First stop band of a dielectric stack of three layers

An infinite stack of period 1 has thicknesses d = 0.5, 0.1 and 0.4 and permittivities ε = 3, 2.25 and 5. Let ν be the period over the vacuum wavelength, and λ = (2πν)². At normal incidence −(p u′)′ = λ w u, with p = 1 and w = ε. Bound the edges ν₁ and ν₂ of the first gap.

Bounds are rounded outwards (lower ones down, upper ones up). Percentages come from the printed numbers, and those after “at least” are rounded down.

The edges are the two lowest antiperiodic eigenvalues λⱼ = 1/xⱼ, and by Hadamard's theorem the period's transfer matrix has (2 + tr T)/4 = Π(1 − λxⱼ). A layer with r = d/p, m = wd and φ² = λrm multiplies (u, pu′) by [[cos φ, r sin φ/φ], [−λm sin φ/φ, cos φ]]. The running product T is a power series with exact rational coefficients, shown here cut short and rounded:

through layer | r | m | T₁₁ | T₁₂ | T₂₁ | T₂₂
1 | 0.5 | 1.5 | 1 − 0.375λ + 0.0234375λ² | 0.5 − 0.0625λ | −1.5λ + 0.1875λ² | 1 − 0.375λ + 0.0234375λ²
2 | 0.1 | 0.225 | 1 − 0.53625λ + 0.046990λ² | 0.6 − 0.106λ | −1.725λ + 0.28959λ² | 1 − 0.49875λ + 0.042162λ²
3 | 0.4 | 2 | 1 − 1.6263λ + 0.49599λ² | 1 − 0.59883λ | −3.725λ + 2.3188λ² | 1 − 2.0988λ + 0.64033λ²

The full, unrounded product has
(2 + tr T)/4 ≈ 1 − 0.93125 λ + 0.284081 λ² − 0.0346335 λ³ + 0.00226059 λ⁴ − 9.17711×10⁻⁵ λ⁵ + …

The xⱼ are the Green's operator's eigenvalues, all positive, and Newton's identities give its traces sₙ = Σ xⱼⁿ:
s₁ = Σr Σm/4 = 1×3.725/4 = 0.93125
s₂ ≈ 0.93125 s₁ − 0.284081 × 2 ≈ 0.299065
s₃ ≈ 0.93125 s₂ − 0.284081 s₁ + 0.0346335 × 3 ≈ 0.117854
s₄ ≈ 0.93125 s₃ − 0.284081 s₂ + 0.0346335 s₁ − 0.00226059 × 4 ≈ 0.0480029
s₅ ≈ 0.93125 s₄ − 0.284081 s₃ + 0.0346335 s₂ − 0.00226059 s₁ + 9.17711×10⁻⁵ × 5 ≈ 0.0199340

Since x₁ ≤ s₁, ν₁ ≥ 0.164 (Lyapunov, Krein). The ratio sₙ/sₙ₋₁ bounds x₁ from below, being a weighted mean of the xⱼ. Likewise the roots of (s₃ − xs₂)(s₅ − xs₄) = (s₄ − xs₃)² are Ritz values, and bound x₁ and x₂ from below. From these s₂ to s₅, x² − 0.65226x + 0.096529 ≈ 0, so x₁ ≥ 0.42528 and x₂ ≥ 0.226. Each leaves less of s₅ for the other: x₁⁵ + x₂⁵ ≤ s₅, with x₂ ≤ x₁, gives x₁ ≤ 0.45427 and x₂ ≤ 0.360. The exact traces confirm all four. Without rounding, in terms of ν = 1/(2π√x), and ending at other traces, against a true gap of about 0.04338 (uncertified, from the roots of 2 + tr T):

last trace | ν₁ | ν₂ | share of the gap proved
1 | ≥ 0.164 | ≥ 0.233 | none
2 | [0.215, 0.281] | ≥ 0.255 | none
3 | [0.227, 0.254] | ≥ 0.256 | 4.61%
4 | [0.232, 0.249] | [0.259, 0.673] | 23.1%
5 | [0.2361, 0.2441] | [0.265, 0.335] | 48.2%
6 | [0.2389, 0.2404] | [0.277, 0.289] | 84.4%
7 | [0.23948, 0.23963] | [0.2819, 0.2837] | 97.4%
8 | [0.239540, 0.239555] | [0.28279, 0.28303] | 99.7%
9 | [0.2395456, 0.2395470] | [0.282908, 0.282939] | 99.96%

Nine traces take 16 ms and forbid 0.2395470 < ν < 0.282908, a band 17% as wide as its central frequency. By their upper bounds, the two edges supply at least 47% and 33% of s₁, and 72% and 26% of s₃. The travel time is Σ√(rm) ≈ 0.866 + 0.150 + 0.894, so Bragg's condition gives ν ≈ 0.262, inside the gap.